Moments of a positive wave function for a sextic potential in three dimensions

(a) A particle in three dimensions has H = −∇² + V with V = r⁶/4 + r⁴/2 − 6r² (ħ²/2m = 1). E₀ is its lowest energy with angular momentum ℓ = 1. Enclose E₀ by the method of Handy and Bessis, with no trial state.
(b) As in (a), with ℓ = 3.

Bounds are rounded outwards (lower ones down, upper ones up). Gaps and percentages come from the rounded numbers as printed.

(a) Writing ψ = rYf(r), with Y a spherical harmonic, makes f a radial function in 5 dimensions, with ∇²f = f″ + 4f′/r and weight r⁴.

The lowest eigenfunction f is positive, so μₙ = (r²ⁿ e^(−r⁴/8 − r²/4), f) are moments of a positive measure; set μ₀ = 1. Moving H onto the test function gives Eμₙ = (H(r²ⁿ e^(−r⁴/8 − r²/4)), f), which fixes each next moment.

Eμ₀ = 5μ₀/2 − 11μ₁/4 gives μ₁ = (10 − 4E)/11. Now μ₁ ≥ 0, that is E ≤ 2.5.

Eμ₁ = −10μ₀ + 9μ₁/2 − 3μ₂/4 gives μ₂ = (16E² − 112E − 260)/33. By Cauchy–Schwarz, μ₀μ₂ − μ₁² ≥ 0, that is 16E² − 124E − 395 ≥ 0. Its real zeros are near −2.4260 and 10.2. It is negative on [−2.42, 2.5], so E₀ < −2.42.

Eμ₂ = −28μ₁ + 13μ₂/2 + 5μ₃/4 gives μ₃ = (64E³ − 864E² + 528E + 10120)/165. By Cauchy–Schwarz, μ₁μ₃ − μ₂² ≥ 0, that is −64E⁴ + 944E³ − 1668E² − 12400E − 1075 ≥ 0. Its real zeros are near −2.61852, −0.0878, 6.97 and 10.5. It is negative for E ≤ −2.619, so E₀ > −2.619.

Eμ₃ = −54μ₂ + 17μ₃/2 + 13μ₄/4 gives μ₄ = (256E⁴ − 5632E³ + 48768E² − 98432E − 624880)/2145. By Cauchy–Schwarz, μ₂μ₄ − μ₃² ≥ 0, that is −256E⁶ + 6592E⁵ − 30160E⁴ − 256576E³ + 1292536E² + 2648180E − 4055025 ≥ 0. Its real zeros are near −5.26, −2.587856, 1.09, 6.62, 10.4 and 15.5. It is negative on [−2.5878, −2.42], so E₀ < −2.5878.

So −2.6190 ≤ E₀ ≤ −2.5878, a gap of 0.56% of the height above the bottom of the well (5.53). Numerically (uncertified) E₀ ≈ −2.59522. On the same scale the lower bound misses it by 0.43%, and the upper bounds 2.5000, −2.4200 and −2.5878 by 92%, 3.2% and 0.13%.

(b) Writing ψ = r³Yf(r), with Y a spherical harmonic, makes f a radial function in 9 dimensions, with ∇²f = f″ + 8f′/r and weight r⁸.

Eμ₀ = 9μ₀/2 − 3μ₁/4 gives μ₁ = (18 − 4E)/3. Now μ₁ ≥ 0, that is E ≤ 4.5.

Eμ₁ = −18μ₀ + 13μ₁/2 + 5μ₂/4 gives μ₂ = (−16E² + 176E − 252)/15. By Cauchy–Schwarz, μ₀μ₂ − μ₁² ≥ 0, that is −16E² + 156E − 297 ≥ 0. Its real zeros are near 2.59396 and 7.16. It is negative for E ≤ 2.593, so E₀ > 2.593.

Eμ₂ = −44μ₁ + 17μ₂/2 + 13μ₃/4 gives μ₃ = (−64E³ + 1248E² − 10512E + 24408)/195. By Cauchy–Schwarz, μ₁μ₃ − μ₂² ≥ 0, that is −64E⁴ + 1328E³ − 5780E² − 8784E + 42849 ≥ 0. Its real zeros are near −2.61, 2.68339, 7.00 and 13.7. It is negative on [2.684, 4.5], so E₀ < 2.684.

So 2.593 ≤ E₀ ≤ 2.684, a gap of 0.84% of the height above the bottom of the well (10.8). Numerically (uncertified) E₀ ≈ 2.6555. On the same scale the lower bound misses it by 0.58%, and the upper bounds 4.500 and 2.684 by 17% and 0.26%.